Bounds on Be₂H⁷⁺ (isosceles triangle with apex angle 120°, R = 0.8 bohr) carried over from other molecules

Two electrons move in the continuum around fixed nuclei: Be(1) and H are each a distance R from Be(2), at an angle of 120°, where R = 0.8. In atomic units Ĥ = h₁ + h₂ + 1/r₁₂, with h = −∇²/2 − 4/r_Be(1) − 4/r_Be(2) − 1/r_H. Energies omit the nuclear repulsion, 4/0.8 + 16/0.8 + 4/1.3856 ≈ 27.887. The point group is Cs, with Be(1) at (0.49, 0, 0), Be(2) at (−0.30, −0.12, 0) and H at (−0.80, 0.50, 0). How well do certified results for other charges and sizes bound the energy E of its lowest singlet and triplet, with no new integral?

Bounds are rounded outwards (lower ones down, upper ones up), with L/κ and its weighted sum rounded down and the cost of missing charge up. Percentages come from the printed numbers.

Let another molecule have the certified lower bound L, and fit on some of these centres when enlarged κ times. Scaling gives κT − ΣZ/r + 1/r₁₂ ≥ L/κ with its charges Z, where T is the kinetic energy. From a library of solved molecules of comparable charge and size, a linear program picks some, with weights w that use no more repulsion than Ĥ has (Σw ≤ 1), and leave a share t = 1 − Σwκ ≥ 0 of T. If charges totalling z are missing once w is rounded down, they and tT are bounded like a hydrogenic atom, which costs z²/t for singlets and 5z²/(8t) for triplets. Then E is at least Σ wL/κ less that cost. Each row names a molecule, its charges and the centres that it is put on, and κ is the first two centres' distance here over that in the molecule (rounded up if irrational).

singlets of diatomics | L | κ | Z at Be(1) | Z at Be(2) | Z at H | L/κ | w
Li₂⁴⁺ (3, 3) on Be(1), Be(2) | −13.512 | 0.8/1.25 = 0.64 | 3 | 3 | 0 | −21.113 | 0.527
Li₂⁴⁺ (3, 3) on Be(2), H | −13.512 | 0.8/1.25 = 0.64 | 0 | 3 | 3 | −21.113 | 0.009
Be₂⁶⁺ (4, 4) on Be(2), H | −23.854 | 0.8/1 = 0.8 | 0 | 4 | 4 | −29.818 | 0.117
N₂¹²⁺ (7, 7) on Be(1), Be(2) | −79.698 | 0.8/0.5 = 1.6 | 7 | 7 | 0 | −49.812 | 0.274
N₂¹²⁺ (7, 7) on Be(1), H | −65.942 | 1.385641/0.8 ≈ 1.73206 | 7 | 0 | 7 | −38.072 | 0.071
weighted sum |  | 0.99801626 | 3.996 | 3.994 | 0.992 | −31.1569 | 0.998

With z = 0.004 + 0.006 + 0.008 and t = 0.00198374, E ≥ −31.1569 − 0.1634 = −31.3203.

singlets of up to three centres | L | κ | Z at Be(1) | Z at Be(2) | Z at H | L/κ | w
Be₂Li⁹⁺ (4, 4, 3) on Be(1), Be(2), H | −32.680 | 0.8/0.8 = 1 | 4 | 4 | 3 | −32.680 | 1/3
Be₂⁶⁺ (4, 4) on Be(1), Be(2) | −26.344 | 0.8/0.8 = 1 | 4 | 4 | 0 | −26.344 | 2/3
weighted sum |  | 1 | 4 | 4 | 1 | −28.4560 | 1

No charge is missing, so E ≥ −28.4560. From above, the library's best singlet trial function for this shape, that of Li₂H⁵⁺ (3, 3, 1) on Be(1), Be(2), H, with κ = 0.8, has T ≤ 8.079, 1/r₁₂ ≤ 1.369 and Σ1/r ≥ 3.770 at Be(1), 4.333 at Be(2) and 1.651 at H, so E ≤ 8.079/0.8² + (1.369 − 4·3.770 − 4·4.333 − 1.651)/0.8 ≤ −28.244.

triplets of diatomics | L | κ | Z at Be(1) | Z at Be(2) | Z at H | L/κ | w
LiHe³⁺ (3, 2) on Be(2), Be(1) | −9.062 | 0.8/1.5 = 8/15 | 2 | 3 | 0 | −16.992 | 0.092
LiHe³⁺ (3, 2) on Be(2), H | −9.062 | 0.8/1.5 = 8/15 | 0 | 3 | 2 | −16.992 | 0.059
Li₂⁴⁺ (3, 3) on Be(1), Be(2) | −12.860 | 0.8/1.25 = 0.64 | 3 | 3 | 0 | −20.094 | 0.366
B₂⁸⁺ (5, 5) on Be(1), H | −32.235 | 1.385641/1.25 ≈ 1.10852 | 5 | 0 | 5 | −29.080 | 0.176
OC¹²⁺ (8, 6) on Be(2), Be(1) | −74.797 | 0.8/0.5 = 1.6 | 6 | 8 | 0 | −46.749 | 0.305
weighted sum |  | 4677529/4687500 | 3.992 | 3.991 | 0.998 | −29.2968 | 0.998

With z = 0.008 + 0.009 + 0.002 and t = 9971/4687500, E ≥ −29.2968 − 0.1061 = −29.4029.

triplets of up to three centres | L | κ | Z at Be(1) | Z at Be(2) | Z at H | L/κ | w
Be₂Li⁹⁺ (4, 4, 3) on Be(1), Be(2), H | −30.391 | 0.8/0.8 = 1 | 4 | 4 | 3 | −30.391 | 1/3
Be₂⁶⁺ (4, 4) on Be(1), Be(2) | −24.146 | 0.8/0.8 = 1 | 4 | 4 | 0 | −24.146 | 2/3
weighted sum |  | 1 | 4 | 4 | 1 | −26.2277 | 1

No charge is missing, so E ≥ −26.2277. From above, the library's best triplet trial function for this shape, that of Li₂H⁵⁺ (3, 3, 1) on Be(1), Be(2), H, with κ = 0.8, has T ≤ 10.402, 1/r₁₂ ≤ 0.932 and Σ1/r ≥ 4.136 at Be(1), 4.147 at Be(2) and 1.641 at H, so E ≤ 10.402/0.8² + (0.932 − 4·4.136 − 4·4.147 − 1.641)/0.8 ≤ −26.048.

Solving this system directly shows the losses. In brackets is each bound's distance from the direct upper bound, relative to the ionization energy (the ion's ground energy, from a separate trial function, less this level's upper bound: −15.129 + 28.325 = 13.196 for ¹A′, −15.129 + 26.134 = 11.005 for ³A′):

spin | direct enclosure | direct, without electron repulsion | carried lower bounds | carried upper bound
singlet | [−28.326013, −28.325841] | −30.262 (15%) | −31.3203 (23%), −28.4560 (0.99%) | −28.244 (0.62%)
triplet | [−26.1344838, −26.1343881] | −27.358 (11%) | −29.4029 (30%), −26.2277 (0.85%) | −26.048 (0.78%)

The carried bounds alone put the triplet at least 2.0163 above the singlet.